Ground state of a quantum graph with one independent loop and four Dirichlet ends

The wires are AB, BC, BD, CE, CF, DG, EH, FG, DO, EO, FO, GO of length 1. On each, the Hamiltonian is −d²/dx². At an end marked O, ψ = 0. At the vertices A to H, ψ is continuous and its outgoing slopes add up to zero. Bound the lowest level λ₁.

Bounds are rounded outwards (lower ones down, upper ones up), and the tabulated energies are rounded up. Gaps come from the printed bounds.

The total length is 12, and cutting AB or EH would isolate a part from O, so rearrangement onto an interval with one free end gives λ₁ ≥ π²/576 ≥ 0.0171.

The torsion function w solves −w″ = 1. Its vertex values, named after the vertices, obey Σ(own − neighbour's)/ℓ = Σℓ/2, summed over a vertex's wires, of lengths ℓ:

2A − 2B = 1
−2A + 6B − 2C − 2D = 3
−2B + 6C − 2E − 2F = 3
−2B + 6D − 2G = 3
−2C + 6E − 2H = 3
−2C + 6F − 2G = 3
−2D − 2F + 6G = 3
−2E + 2H = 1

So (A, B, C, D, E, F, G, H) = (451, 402, 354, 254, 275, 238, 213, 324)/98.

wire | ℓ | w, with x from the first end | maximum | ∫w | ∫w²
AB | 1 | 451/98 − x²/2 | 4.602 at A | 4.4354 | 19.69
BC | 1 | 201/49 + x/98 − x²/2 | 4.102 at x = 1/98 | 3.9405 | 15.55
BD | 1 | 201/49 − 99x/98 − x²/2 | 201/49 at B | 3.4303 | 11.96
CE | 1 | 177/49 − 15x/49 − x²/2 | 177/49 at C | 3.2925 | 10.90
CF | 1 | 177/49 − 67x/98 − x²/2 | 177/49 at C | 3.1037 | 9.75
DG | 1 | 127/49 + 4x/49 − x²/2 | 2.595 at x = 4/49 | 2.4660 | 6.10
EH | 1 | 275/98 + x − x²/2 | 162/49 at H | 3.1395 | 9.88
FG | 1 | 17/7 + 12x/49 − x²/2 | 2.459 at x = 12/49 | 2.3844 | 5.69
DO | 1 | 127/49 − 205x/98 − x²/2 | 127/49 at D | 1.3793 | 2.46
EO | 1 | 275/98 − 113x/49 − x²/2 | 2.806 at E | 1.4864 | 2.87
FO | 1 | 17/7 − 27x/14 − x²/2 | 17/7 at F | 1.2976 | 2.18
GO | 1 | 213/98 − 82x/49 − x²/2 | 2.173 at G | 1.1701 | 1.76

For a positive function, the least value of −w″/w is a lower bound (Barta), so λ₁ ≥ 1/max w ≥ 0.2172. As a trial state, w gives λ₁ ≤ ∫w/∫w² ≈ 31.53/98.79, at most 0.3192.

Grounding one more vertex (ψ = 0 there) gives a lowest level of at most λ₂. The new torsion function peaks at 47/17 for A, 2.292 for B, 77/34 for C, 73/26 for D, 11/3 for E, 3.561 for F, 175/47 for G and 4.159 for H. With C grounded it has A = 77/34, B = 30/17, D = 26/17, E = 1, F = 16/17, G = 45/34, H = 3/2 and peaks at A, so Barta gives λ₂ ≥ 0.441.

With more digits, the energy of w is 31.5255/98.7880 ≈ 0.31912, and its variance is 12/98.7880 − 0.31912² ≈ 0.01963. Temple's bound is 0.31912 − 0.01963/(0.441 − 0.31912), so λ₁ ≥ 0.1580, no better than Barta's 0.2172. Each further step solves −v″ = w and replaces w by v. The table gives its energy and variance, and Temple's bound both with λ₂ ≥ 0.441 and with λ₂ ≥ 0.808, which an exact count of levels proves.

step | upper | variance | lower, with 0.441 | with 0.808 | smaller gap/upper | time so far
1 | 0.31913 | 0.01963 | 0.1580 | 0.2789 | 13% | <1 ms
2 | 0.311284 | 0.000441 | 0.30788 | 0.31039 | 0.29% | 2 ms
3 | 0.310831 | 2.96×10⁻⁵ | 0.310603 | 0.310771 | 0.019% | 4 ms
4 | 0.310796313 | 2.445×10⁻⁶ | 0.3107775 | 0.3107913 | 0.0016% | 5 ms